Hydrogen in a hard sphere with a magnetic field

In atomic units and without spin, H = ½(p + A)² − 1/r, with A = 2(−y, x, 0), in the continuum ball r < 1, with ψ = 0 at its wall. Enclose E, the lowest level with L_z = −1 and even parity in z. Levels are counted within that sector.

Bounds are rounded outwards (lower ones and floors down, upper ones up). Gaps come from the printed numbers.

Split off U = 2(x² + y²), which is at least 0 in the ball. The rest, including 2L_z, separates, and local energies bound its first levels:
level | orbital | at least
1 | 2p | 6.22
2 | 4f | 20.89
3 | 3p | 25.47

Try f = r(1 − r)Y(1, −1), where Y(ℓ, m) are normalized spherical harmonics with Condon–Shortley signs.
  (x² + y²)Y(1, −1) = r²[(4/5)Y(1, −1) − (2√14/35)Y(3, −1)], and ⟨r²⟩ = 5/12.
With ⟨½p²⟩ = 21/2 and ⟨1/r⟩ = 7/4, E ≤ 10.5 − 1.75 − 2 + 2/3 ≤ 7.42, and the variance is 34.41. Temple's bound E ≥ ⟨H⟩ − variance/(ρ − ⟨H⟩) needs a floor ρ under level 2 but above ⟨H⟩, and 20.89 is one.

With ρ = 20.89 as the floor for level 2, the single function f gives E ≥ 7.417 − 34.41/13.47 ≥ 4.8. Two orthogonal functions, each normalized, do better:
function | row of H | row of H² | coefficient
r(1 − r)Y(1, −1) | 7.417, 3.602 | 89.415, 234.560 | 5
r(1 − r)(r − 5/8)Y(1, −1) | 3.602, 29.083 | 234.560, 1394.000 | −1
That mixture has ⟨H⟩ ≈ 178.488/26 ≈ 6.865, ⟨H²⟩ ≈ 1283.775/26 ≈ 49.376 and variance 2.25, so 6.70 ≤ E ≤ 6.87.

Lehmann's lower bound is Temple's for the best mixture. Here it and Ritz's upper bound use polynomials in r, x, y and z that vanish at the wall, and Δ ≈ 14.6 is the distance to level 2.
degree | functions | Lehmann from 20.89 | Ritz | gap/Δ | seconds, given the matrices
2 | 1 | 4.8 | 7.5 | 0.18 | 0.003
3 | 2 | 6.71 | 6.84 | 0.0089 | 0.003
4 | 4 | 6.778 | 6.803 | 0.0017 | 0.003
5 | 6 | 6.79810 | 6.79840 | 2.1e-5 | 0.003
6 | 9 | 6.79826 | 6.79837 | 7.5e-6 | 0.003
8 | 16 | 6.79836241 | 6.79836253 | 8.2e-9 | 0.004

The best function has ⟨x² + y²⟩ ≈ 0.284 (f has 0.333), and its largest weights are 0.99986 on Y(1, −1) and 1.4e-4 on Y(3, −1) (uncertified).

Scaling the applied field:
factor | steps in s | level 2's floor before | after | lower | upper
0.1 | 0 | 22.69 | 22.69 | 8.0289 | 8.0290
0.3 | 0 | 22.29 | 22.29 | 7.6754 | 7.6755
0.7 | 0 | 21.49 | 21.49 | 7.1065 | 7.1066
1 | 0 | 20.89 | 20.89 | 6.7983 | 6.7984
1.3 | 0 | 20.29 | 20.29 | 6.5879 | 6.5880